Local-energy lower bounds in the triplet M = 0⁻ sector of charges −1, −1, +3 with masses 1, 1, 0.5 in a plane

Particles 1, 2 and 3 have charges −1, −1, +3 and masses 1, 1, 0.5, and move in a continuous plane, with 1/r potentials. The first two are identical, with spin ½. With ħ = 1,
H = p₁²/2 + p₂²/2 + p₃² − 3/r₁ − 3/r₂ + 1/r₁₂,
where r₁ and r₂ are measured from particle 3 and p₃ = −p₁ − p₂.
The triplet M = 0⁻ sector has angular momentum 0, odd parity under reflection and antisymmetry in the positions of 1 and 2. It has no s orbitals, so its continuum starts at E∞ = −2/3, the 2p energy of the pair (1, 3), whose reduced mass is 1/3. Bound the bottom E₁ of its spectrum from below without knowing any higher level, with gaps relative to the binding energy B = E∞ − E₁.

Bounds and the final range are rounded outwards (lower ends down, upper ends up). Gaps come from the printed numbers.

Barta's inequality. Every function of the sector is A times a function of r₁, r₂, r₁₂, with A = x₁y₂ − y₁x₂. Take φ = N exp(−S) with N = A, which needn't be normalizable. Writing ψ = φf gives ⟨H⟩ = ∫ |φ|² Σᵢ|∇ᵢf|²/(2mᵢ) + ⟨Hφ/φ⟩, so E₁ is at least the infimum of the local energy Hφ/φ = V + Σᵢ(ΔᵢS − |∇ᵢS|² + 2∇ᵢS·∇ᵢN/N)/(2mᵢ), as the kinetic energy annihilates N. The poles of the potential V cancel if S's slope in each distance is exactly that pair's reduced mass times its attraction, divided by ½ (in a plane) plus the order of N's zero where that pair meets, here (1/3) × 3/1.5 and −0.5 × 1/1.5. That gives S₀ = (2/3)r₁ + (2/3)r₂ − (1/3)r₁₂ and, with θᵢ the angle at particle i,
Hφ/φ = −13/9 + (2/9) cos θ₁ + (2/9) cos θ₂ − (8/9) cos θ₃.
This is least on a straight line, since a stationary triangle would need all three cosines' coefficients to share a strict sign. With particle 1, 2 or 3 in the middle it is −7/3, −7/3 or −1/9, so E₁ ≥ −7/3. Dropping the repulsion and p₃² gives −4, which is worse. From above, 145 Hylleraas terms give E₁ ≤ −1.140411, which sets the scale B ≈ 0.4737.

Cubic corrections. Take S = S₀ + P/(ℓ² + r₁² + r₂²) with ℓ = 5, where the cubic P leaves those slopes unchanged wherever two particles meet. Hφ/φ is concave in P, so the best P solves a convex problem. Its terms were dropped one at a time, always the one least missed on a sample of triangles. The table admits them in the reverse order, and gives the best bound so far:
term added | E₁ ≥ | gap/B
r₁₂² | −7/3 | 2.5
(r₁³ + r₂³) | −1.841 | 1.5
(r₁ + r₂)(r₁r₂ − r₁₂²) | −1.749 | 1.3
[r₁r₂(r₁ + r₂ − r₁₂) + r₁₂(r₁² + r₂²)/2] | −1.734 | 1.3
r₁₂³ | −1.499 | 0.76
(r₁² + r₂²) | −1.442 | 0.64
With all the terms, ℓ = 2 gives −1.527, ℓ = 10 gives −1.599 and ℓ = 30 gives −2.

Certificates. Clearing denominators turns Hφ/φ − E into a polynomial of degree 11, and its Bernstein coefficients are checked to be nonnegative on boxes of size and shape that cover all triangles, however large. With P's coefficients rounded, which can cost a little,
P = 2.5r₁₂² − 0.28(r₁³ + r₂³) proves E₁ ≥ −1.845;
P = 2.9r₁₂² − 0.49(r₁³ + r₂³) − 0.35r₁₂³ − 0.47(r₁ + r₂)(r₁r₂ − r₁₂²) + 0.68[r₁r₂(r₁ + r₂ − r₁₂) + r₁₂(r₁² + r₂²)/2] proves E₁ ≥ −1.513;
P = 0.612(r₁² + r₂²) + 2.57r₁₂² − 0.455(r₁³ + r₂³) − 0.316r₁₂³ − 0.454(r₁ + r₂)(r₁r₂ − r₁₂²) + 0.607[r₁r₂(r₁ + r₂ − r₁₂) + r₁₂(r₁² + r₂²)/2] proves E₁ ≥ −1.443. On a few triangles, the local energy of S₀ compares as follows with that for the last P, whose three parts use the unrounded slopes:
r₁, r₂, r₁₂ | Hφ/φ for S₀ | S's three slopes | V | terms linear in S | quadratic term | Hφ/φ
2, 4, 2 | −2.33 | 0.679, 0.421, 0.0800 | −1.75 | 2.14 | −1.52 | −1.13
2, 10, 12 | −0.11 | 0.748, 0.133, 0.251 | −1.72 | 1.79 | −0.95 | −0.88
4, 6, 8 | −0.88 | 0.535, 0.260, 0.372 | −1.13 | 0.66 | −0.82 | −1.29
4, 20, 20 | −1.29 | 0.741, 0.132, 0.204 | −0.85 | 0.88 | −0.95 | −0.92
6, 8, 10 | −1.13 | 0.470, 0.236, 0.346 | −0.7750 | 0.4034 | −0.6988 | −1.0704
12, 16, 20 | −1.13 | 0.503, 0.250, 0.224 | −0.3875 | 0.1907 | −0.6366 | −0.8334

What holds the cubic bound down at ℓ = 5. The dual optimum (uncertified) is a distribution over the triangles where Hφ/φ is least, here with r₁ ≤ r₂. Each row merges nearby triangles and shows the heaviest:
weight | r₁, r₂, r₁₂
47% | 3.41, 3.42, 5.43
34% | 1.53, 1.53, ≈ 0 (flat)
10% | infinitely large, as ≈ 0 : 1.00 : 1.00 (flat)
6% | infinitely large, as 1.00 : 1.00 : ≈ 0 (flat)
3% | ≈ 0, 2.90, 2.90 (flat)
< 1% | all others

Higher degrees. Take S = S₀ + P/(ℓ² + r₁² + r₂²)ⁿ, with P of degree 2n + 1 and ℓ from a coarse scan:
n | coefficients | ℓ | E₁ ≥ | gap/B | seconds
1 | 6 | 5 | −1.442 | 0.64 | 0.4
2 | 23 | 3 | −1.1782 | 0.080 | 2
3 | 55 | 3 | −1.14614 | 0.012 | 6
4 | 106 | 3 | −1.141317 | 0.0019 | 40
So −1.141317 ≤ E₁ ≤ −1.140411. The binding energy lies between 0.473744 and 0.474651.